Error bounds on the quadrupole moment Θ_xx of HAlCl⁻

HAlCl⁻ lies in the yz plane, with z pointing from Al to Cl and H on the +y side. It has Al–H = 1.71 Å, Al–Cl = 2.31 Å and ∠HAlCl = 96°. Ĥ is the Coulomb Hamiltonian of 12 electrons (20 more are frozen) in 9 orbitals: 9a′² 10a′² 11a′² 3a″² 12a′² 13a′² of Hartree–Fock (RHF) in aug-cc-pVDZ, and the 3 virtual combinations closest to the STO-3G space. Its rounded integrals define a finite-basis problem, not the continuum one. Energies are in mEh, with totals counted from E(RHF) = −702.066 Eh. The Fock levels are 9a′ −859 (96% on Cl), 10a′ −349 (51% on Cl), 11a′ −269 (80% on Cl), 3a″ −260 (98% on Cl), 12a′ −235 (52% on Cl), 13a′ −69, 4a″ 386 (98% on Al), 14a′ 526 (85% on Al) and 15a′ 640 (71% on Al). Percentages are uncertified weights of orbitals on atoms and, below, of vectors in excitations i → a of the RHF determinant (only the largest are listed).

ψ is the lowest of 1316 ¹A′ states (in Cs), and A is the quadrupole moment Θ_xx, ½Σq(3x² − r²) over all charges q, about the centre of nuclear charge (in ea₀²). Operators are projected on these states. Atomic orbitals are the valence STO-3G functions, projected on the active orbitals and Löwdin-orthogonalized. Enclose ⟨A⟩ in ψ from the means E, a and standard deviations σ, Δ of Ĥ, A in trial states φ: Ritz vectors in the Hartree–Fock determinant's Krylov spaces. A sharp floor under the second level may be used. Bounds are rounded outwards. Widths are taken from the printed bounds; other table entries, intermediate steps and diagnostics use unrounded values.

As an exception, ratios quoted in the text come from the printed numbers. Bounds on sin θ and the margin after ± are rounded up, and the worst-case cos θ down.

The one-electron matrix of A has the rounded eigenvalues −0.26, 0.1, 0.7, 0.73, 2.76, 4.1, 4.46, 7.09, 9.18, and the nuclei and frozen electrons add −30.87. Filling the unrounded ones from either end with 6 pairs gives A₋ = −14.6 ≤ A ≤ A₊ = 25.8. Shell by shell, RHF gives −30.869 (nuclei and frozen electrons) + 2×1.760 (9a′) + 2×3.472 (10a′) + 2×3.475 (11a′) − 2×0.082 (3a″) + 2×5.327 (12a′) + 2×6.499 (13a′) ≈ 10.03. The determinant's Δ² = 2×1.84² (13a′ → 14a′) + 2×1.71² (10a′ → 14a′) + 2×1.55² (12a′ → 15a′) + 2×1.47² (10a′ → 15a′) + 2×1.05² (11a′ → 15a′) + 2×0.907² (12a′ → 14a′) + … ≈ 5.25², and its σ² = 155² is 7.9% 10a′² → 14a′², 7.7% 12a′² → 15a′² and 7.4% 10a′ 12a′ → 15a′². The second ¹A′ level (91% 13a′ → 14a′), rounded down, is β = 333. A verified Cholesky factorization of Ĥ − β plus a rank-one term proves that only ψ lies below it (this step needs the whole matrix, and is not timed below).

Write ψ = φ cos θ + χ sin θ, with χ ⊥ φ. Any admixture of levels above β adds to the spread of φ's energy, so (Temple, Eckart) tan θ ≤ σ/(β − E), which for Krylov 2 is 59.42/(333 + 20.1): at worst, sin θ = 0.1660 and cos θ = 0.9861. If B ⪰ 0 has mean b in φ, Cauchy–Schwarz gives ⟨B⟩ ≥ ⟨ψ|B|φ⟩²/b ≥ (b cos θ − Δ sin θ)²/b for a positive bracket (Weinhold). Here a = 9.97 and Δ = 4.961. For B = A + 14.6 the bracket is 24.57×0.9861 − 4.961×0.1660 = 23.40, so ⟨A⟩ ≥ −14.6 + 23.40²/24.57 ≈ 7.6. For B = 25.8 − A the bracket is 15.83×0.9861 − 4.961×0.1660 = 14.79, so ⟨A⟩ ≤ 25.8 − 14.79²/15.83 ≈ 12.0. Without Δ, the bound a ± (A₊ − A₋) sin θ = 9.97 ± 6.71 is 3.0 times as wide.

The same steps for each trial state, with the milliseconds taken to find it, give:
φ | dimension | ms | E | σ | a | Δ | sin θ ≤ | lower | upper
RHF | 1 | <0.1 | 0.0 | 155 | 10.03 | 5.25 | 0.422 | 1.8 | 16.6
Krylov 2 | 2 | 2 | −20.1 | 59.4 | 9.97 | 4.96 | 0.166 | 7.6 | 12.0
Krylov 4 | 4 | 3 | −22.7 | 23.1 | 9.81 | 4.99 | 0.0650 | 9.0 | 10.6
Krylov 6 | 6 | 4 | −23.0 | 8.26 | 9.75 | 5.02 | 0.0232 | 9.50 | 10.00
Krylov 8 | 8 | 5 | −23.0 | 4.45 | 9.74 | 5.03 | 0.0125 | 9.60 | 9.87
Krylov 12 | 12 | 7 | −23.0 | 0.830 | 9.736 | 5.04 | 0.00234 | 9.712 | 9.760
Krylov 16 | 16 | 9 | −23.0 | 0.190 | 9.736 | 5.04 | 0.000535 | 9.730 | 9.742
Krylov 24 | 24 | 14 | −23.0 | 0.00844 | 9.73495 | 5.04 | 2.38×10⁻⁵ | 9.73470 | 9.73519

The RHF value, 10.029685, is first excluded by Krylov 6, and Krylov 24 proves that correlation in this space lowers ⟨A⟩ by 0.29449 to 0.29499 ea₀². ⟨A⟩ is positive, as RHF is the first to prove. The width at Krylov 24 is 0.17% of 0.295, the distance from RHF's 10.030 to the uncertified true 9.735.

Diagonalization (uncertified) gives E₀ = −23.01 and ⟨A⟩ = 9.734927, and locates the slack. For some of the trial states, the table compares the bound on sin θ that an exact E₀ would allow with the true value, and then shows what the error χ is made of and how much it changes ⟨A⟩:
φ | E − E₀ | Eckart's √((E − E₀)/(β − E₀)) | true sin θ | χ | unsigned cosine of χ and (A − a)φ | linear term, sin 2θ ⟨χ, Aφ⟩ | ⟨A⟩ − a
Krylov 2 | 2.9 | 0.091 | 0.061 | 83% doubles | 0.34 | −0.21 | −0.23
Krylov 4 | 0.29 | 0.029 | 0.019 | 74% doubles | 0.37 | −0.070 | −0.072
Krylov 6 | 0.041 | 0.011 | 0.0076 | 70% doubles | 0.21 | −0.016 | −0.017
Krylov 8 | 0.0091 | 0.0051 | 0.0035 | 55% doubles | 0.10 | −0.0035 | −0.0036
Krylov 12 | 0.00039 | 0.0011 | 0.00077 | 67% singles | 0.097 | −0.00076 | −0.00076

At Krylov 4, the bound on sin θ is 3.4 times the truth: it allows for an error only 356 above E₀, while the root-mean-square excitation is 1230.

With Krylov 24's sin θ ≤ 2.38×10⁻⁵, other observables are bounded too:
observable | range | RHF | a | Δ | lower | upper
kinetic energy, ½Σp² over the 12 active electrons (in Eh) | [15.9, 27.1] | 20.9464 | 20.97982 | 1.28 | 20.97976 | 20.97989
double occupancy of H, n↑n↓ in its atomic 1s orbital | [0, 1] | 0.5159 | 0.471554 | 0.499 | 0.471530 | 0.471578

Varying Al–Cl, with new orbitals, Krylov 24 gives:
Al–Cl | β − E | σ | sin θ ≤ | range | a | Δ | lower | upper
2.00 Å | 437 | 0.00438 | 1.01×10⁻⁵ | [−14.1, 24.3] | 9.65226 | 4.67 | 9.65216 | 9.65236
2.31 Å | 356 | 0.00844 | 2.38×10⁻⁵ | [−14.6, 25.8] | 9.73495 | 5.04 | 9.73470 | 9.73519
2.70 Å | 284 | 0.0103 | 3.63×10⁻⁵ | [−15.1, 29.1] | 9.78564 | 5.58 | 9.78523 | 9.78605
3.10 Å | 249 | 0.0142 | 5.72×10⁻⁵ | [−15.4, 33.1] | 9.9888 | 6.15 | 9.9881 | 9.9896
3.70 Å | 231 | 0.0180 | 7.78×10⁻⁵ | [−15.4, 40] | 10.8409 | 7.02 | 10.8397 | 10.8420

So ⟨A⟩ rises at each step from 2.00 Å to 3.70 Å.